Ground state of 4 logarithmic charges on the interval (0, 1) beside 2 fixed charges

4 classical unit charges move on the interval (0, 1), with the pair energy −ln|x − x′|. Each also has the energy U(x) = −3 ln|x| − 3 ln|x − 1|, from a charge 3 fixed at 0 and a charge 3 fixed at 1. Find the lowest energy E₀, and how close small clusters come to it from below.

Bounds are rounded outwards (lower ones down, upper ones up). Gaps come from the printed bounds.

With the order fixed, every term is convex, so the energy lies above its tangent plane and a stationary point is that sector's minimum. Following Stieltjes, let y = Π(x − x_i). The force on x_i from the other mobile charges is y″/(2y′), and must equal U′ = −3/x − 3/(x − 1). So (x² − x)y″ + (12x − 6)y′ vanishes at all 4 zeros of y, and is a multiple of y. The leading power fixes the factor as 60.

The operator acts as x ↦ 12x − 6, x² ↦ 26x² − 14x, x³ ↦ 42x³ − 24x², x⁴ ↦ 60x⁴ − 36x³. Matching powers from the top, each coefficient is the one before times −2, −12/17, −7/24, −1/10, so y is proportional to the shifted Jacobi polynomial 170x⁴ − 340x³ + 240x² − 70x + 7, with zeros at 0.219, 0.403, 0.597, 0.781.

The energy needs only symmetric functions. The discriminant Π(x_i − x_j)² is 5⁻³·7²·17⁻⁵, while |y(0)| = 2⁻¹·5⁻¹·7·17⁻¹ and |y(1)| = 2⁻¹·5⁻¹·7·17⁻¹. So
E₀ = 6 ln 2 + 7.5 ln 5 − 7 ln 7 + 8.5 ln 17,
which lies between 26.690609 and 26.690610.

Cluster bounds, for comparison. Averaging over all subsets of m charges, E is 12/(m(m − 1)) times the mean energy of a subset in the weaker field tU, with t = (m − 1)/3. The same equation gives a subset's minimum. The last column is the gap per pair, relative to the unit coupling.
m | t | polynomial | best positions | minimum | factor | lower bound | gap
2 | 1/3 | 5x² − 5x + 1 | 0.276, 0.724 | 4.02359 | 6 | 24.141 | 42%
3 | 2/3 | 22x³ − 33x² + 15x − 2 | 0.239, 0.5, 0.761 | 12.92680 | 2 | 25.853 | 14%